Two-electron density-matrix bounds for ClBF with B–Cl at 3 Å, (5e, 5o)

The model geometry is Cs, with these bond lengths in Å: B–F 1.30; B–Cl 1.74. Angle: Cl–B–F 122°. From there B–Cl is set to 3 Å, the pieces moving rigidly. H is the Coulomb Hamiltonian of 5 electrons in the 5 natural orbitals of a ²A′ CASSCF/cc-pVDZ solution, with 13 inner orbitals (11 a′, 2 a″) kept full. This finite model is defined by its integrals in double precision, and its lower bounds say nothing about the continuum.

Orbitals (Cs labels; main atomic weights; outer means beyond the valence shells):
1 (a″): F 2pπ
2 (a′): on B; B 2s 72%, B 2p 20%
3 (a′): Cl 3p
4 (a′): B 2p
5 (a″): partly outer F p

The determinant Φ with occupations |22100⟩ and unpaired spins up lies at −583.5717 hartree. E is H's lowest doublet eigenvalue, in millihartree (mEh) from there, and −E will be called the correlation energy. How closely does each positivity condition bound E, and what does it forbid?

Energy bounds are rounded outwards (lower ones down, upper ones up). The gaps and percentages that follow come from the printed numbers, and are rounded up where marked ≤ and down where marked ≥.

⟨H⟩ is linear in the one- and two-electron density matrices (the moments), so its minimum under conditions that every state obeys is a lower bound, here certified in interval arithmetic. The minimizing moments are called the optimum. With annihilators a, occupations n = a†a and their total N, ⟨B†B⟩ ≥ 0 for any linear combination B of monomials aa (D), a†a† (Q) or a†a (G). For aaa (T1) or a†aa (T2), the three-electron terms cancel in ⟨B†B + BB†⟩ ≥ 0. With S_z = S = 1/2, the sum rules are ⟨X(N↑ − 3)⟩ = ⟨X(N↓ − 2)⟩ = ⟨XS₊⟩ = 0 for X = 1 or a†a. They fix 3 ↑↑, 6 ↑↓ and 1 ↓↓ electron pairs, and 1, 6 and 3 hole pairs. The 249 distinct moments fill blocks of these sizes.
operators | A′ | A″
D, Q, ΔS_z = 0 | 13 | 12
D, Q, ΔS_z = ±1 | 4 | 6
G, ΔS_z = 0 | 26 | 24
G, ΔS_z = ±1 | 13 | 12
T1, ΔS_z = ±1/2 | 24 | 26
T1, ΔS_z = ±3/2 | 4 | 6
T2, ΔS_z = ±1/2 | 87 | 88
T2, ΔS_z = ±3/2 | 24 | 26

H couples Φ by V = 94 mEh to a function with occupations |20120⟩ that lies Δ = 585 above it, so those two alone reach about Δ/2 − √(V² + Δ²/4) = −15. Full CI (39 ²A′ functions) gives a state Ψ with the leading weights |22100⟩ 0.951, |20120⟩ 0.028, |21110⟩ 0.011, |02102⟩ 0.0061, |21020⟩ 0.0018, |20210⟩ 0.0016 and occupations 1.987, 1.927, 1.000, 0.073, 0.013. Ψ proves E ≤ −35.7862 and is numerically exact, so a lower bound's gap to that is its own slack. Among cheaper upper bounds, CISD (24 functions) gives −35.04 and CISDT (36 functions) gives −35.22, with excitations counted by orbital occupations.

In the ladder, Pauli caps each spin orbital at one electron. An eigenvalue is the least value of a condition's mean square over B with coefficients of norm 1, and the last column has those below −10⁻⁵ of the next two conditions, at each optimum.
conditions | E ≥ | gap | gap over −E | seconds | eigenvalues
D | −1492 | 1456.2138 | 4069% | 0.04 | Q −1.5, G −3.8
D+Pauli | −1012 | 976.2138 | 2728% | 0.04 | Q −1.0, G −2.2
DQ | −42.61 | 6.8238 | 19% | 0.05 | G −0.036, T1 −0.022
DG | −36.302 | 0.5158 | 1.4% | 0.09 | Q −0.012, T1 −0.010
DQG | −36.065 | 0.2788 | 0.78% | 0.1 | T1 −0.0056, T2 −0.010
DQG+T1 | −35.7935 | 0.0073 | 0.020% | 0.2 | T2 −0.00003
DQG+T2 | −35.7863 | 0.0001 | ≤ 0.00028% | 0.8 | –
DQG+T1+T2 | −35.7863 | 0.0001 | ≤ 0.00028% | 0.9 | –

D alone lets orbital 1 [F 2pπ] hold 2.41 electrons, and Pauli closes 33% of the D gap.

The D+Pauli optimum violates Q, for example on orbital 1 [F 2pπ]. For B = a†₁↑a†₁↓, B†B = (1−n₁↑)(1−n₁↓) = 1 − n₁↑ − n₁↓ + n₁↑n₁↓ has the mean 0.006 in Ψ, but −0.928 in that optimum. In all, Q closes 99.3% of the D+Pauli gap. Imposing this inequality alone gives E ≥ −452, or 58% of the gain from Q.

The DQ optimum violates G, for example on orbital 5 [partly outer F p]. For B = a†₅↑a₅↓, B†B = (1−n₅↑)n₅↓ = n₅↓ − n₅↑n₅↓ has the rounded mean 0.000 in Ψ, but −0.005 in that optimum. In all, G closes 96% of the DQ gap. Imposing this inequality alone gives E ≥ −39.20, or 52% of the gain from G.

The DG optimum violates Q, for example on orbitals 1 [F 2pπ], 2 [on B], 4 [B 2p] and 5 [partly outer F p]. Take B₁ = a†₅↑a†₅↓, B₂ = a†₁↑a†₁↓ and B₃ = a†₂↓a†₄↑.
rounded mean of | Ψ | DG
B₁†B₁ = (1−n₅↑)(1−n₅↓) = 1 − n₅↑ − n₅↓ + n₅↑n₅↓ | 0.9935 | 0.9931
B₂†B₂ = (1−n₁↑)(1−n₁↓) = 1 − n₁↑ − n₁↓ + n₁↑n₁↓ | 0.0064 | 0.0059
B₃†B₃ = (1−n₂↓)(1−n₄↑) = 1 − n₂↓ − n₄↑ + n₂↓n₄↑ | 0.0021 | 0.0033
B₁†B₂ = a₅↓a₅↑a†₁↑a†₁↓ = a†₁↑a†₁↓a₅↓a₅↑ | −0.0795 | −0.0802
B₁†B₃ = a₅↓a₅↑a†₂↓a†₄↑ = a†₂↓a†₄↑a₅↓a₅↑ | −0.0003 | −0.0013
B₂†B₃ = a₁↓a₁↑a†₂↓a†₄↑ = a†₂↓a†₄↑a₁↓a₁↑ | 0.0000 | 0.0057
For B = B₁ + 8B₂ − 6B₃, the last column gives ⟨B†B⟩ = 0.9931 + 64×0.0059 + 36×0.0033 − 16×0.0802 + 12×0.0013 − 96×0.0057 = −0.3253, against 0.2103 in Ψ. In all, Q closes 46% of the DG gap. Imposing this 3×3 block alone gives E ≥ −36.228, or 31% of the gain from Q. All of Q on these 4 orbitals gives E ≥ −36.142, or 68% of that gain.

The DQG optimum violates T1, for example on orbitals 2 [on B], 4 [B 2p] and 5 [partly outer F p]. Take B₁ = a₅↑a₄↓a₄↑ and B₂ = a₅↑a₂↓a₂↑ (braces are anticommutators).
rounded mean of | Ψ | DQG
{B₁†, B₁} = n₄↑n₄↓n₅↑ + (1−n₄↑)(1−n₄↓)(1−n₅↑) = 1 − n₄↑ − n₄↓ − n₅↑ + n₄↑n₄↓ + n₄↑n₅↑ + n₄↓n₅↑ | 0.9511 | 0.9610
{B₂†, B₂} = n₂↑n₂↓n₅↑ + (1−n₂↑)(1−n₂↓)(1−n₅↑) | 0.0355 | 0.0249
{B₁†, B₂} = [n₅↑ + (1−n₅↑)]a†₄↑a†₄↓a₂↓a₂↑ = a†₄↑a†₄↓a₂↓a₂↑ | −0.1637 | −0.1638
In the last column the cross term's size exceeds the Cauchy–Schwarz limit √(0.9610×0.0249) = 0.1547. For B = B₁ + 5B₂, ⟨B†B + BB†⟩ = 0.9610 + 25×0.0249 − 10×0.1638 = −0.0545, against 0.2016 in Ψ. In all, T1 closes 97% of the DQG gap. Imposing this 2×2 block alone gives E ≥ −36.046, or 7.0% of the gain from T1. All of T1 on these 3 orbitals gives E ≥ −36.021, or 16% of that gain.

The DQG optimum violates T2, for example on orbitals 1 [F 2pπ], 2 [on B] and 4 [B 2p]. Take B₁ = a†₄↑a₂↓a₁↑ and B₂ = a†₂↑a₄↓a₁↑.
rounded mean of | Ψ | DQG
{B₁†, B₁} = n₁↑n₂↓(1−n₄↑) + (1−n₁↑)(1−n₂↓)n₄↑ = n₄↑ + n₁↑n₂↓ − n₁↑n₄↑ − n₂↓n₄↑ | 0.9511 | 0.9623
{B₂†, B₂} = n₁↑(1−n₂↑)n₄↓ + (1−n₁↑)n₂↑(1−n₄↓) | 0.0340 | 0.0248
{B₁†, B₂} = −[n₁↑ + (1−n₁↑)]a†₂↑a†₂↓a₄↓a₄↑ = −a†₂↑a†₂↓a₄↓a₄↑ | 0.1637 | 0.1638
In the last column the cross term's size exceeds the Cauchy–Schwarz limit √(0.9623×0.0248) = 0.1545. For B = B₁ − 5B₂, ⟨B†B + BB†⟩ = 0.9623 + 25×0.0248 − 10×0.1638 = −0.0557, against 0.1641 in Ψ. In all, T2 closes 99.96% of the DQG gap. Imposing this 2×2 block alone gives E ≥ −36.045, or 7.2% of the gain from T2. All of T2 on these 3 orbitals gives E ≥ −36.023, or 15% of that gain.

T2 closes 99% of the DQG+T1 gap. Its eigenvalue −0.00003 at that optimum belongs to B = 0.48 n₂↑a₂↓ − 0.45 n₄↑a₂↓ − 0.35 n₄↓a₂↓ − 0.24 n₁↓a₂↓ − 0.23 a†₂↑a₄↓a₄↑ + …

The optima's moments, here and above, are uncertified. In this selection, n with no arrow counts both spins, and S is an orbital's spin.
rounded mean of | Ψ | DQG+T1+T2 | DQG+T1 | DQG | DQ
n₁ | 1.987 | 1.987 | 1.987 | 1.987 | 1.984
n₂ | 1.927 | 1.927 | 1.927 | 1.927 | 1.931
n₃ | 1.000 | 1.000 | 1.000 | 1.000 | 1.000
n₄ | 0.073 | 0.073 | 0.073 | 0.073 | 0.069
n₅ | 0.013 | 0.013 | 0.013 | 0.013 | 0.016
a†₄↑a†₄↓a₂↓a₂↑ | −0.164 | −0.164 | −0.164 | −0.164 | −0.167
a†₅↑a†₅↓a₁↓a₁↑ | −0.080 | −0.080 | −0.080 | −0.080 | −0.114
a†₅↑a†₅↓a₂↓a₂↑ | −0.008 | −0.008 | −0.008 | −0.012 | −0.018
S₃·S₄ | −0.006 | −0.006 | −0.006 | −0.006 | −0.007

So −35.7863 ≤ E ≤ −35.7862. CISD provably holds at least 35.04/36.065 ≥ 97.1% of the correlation energy by DQG, and 35.04/35.7863 ≥ 97.9% by DQG+T1+T2.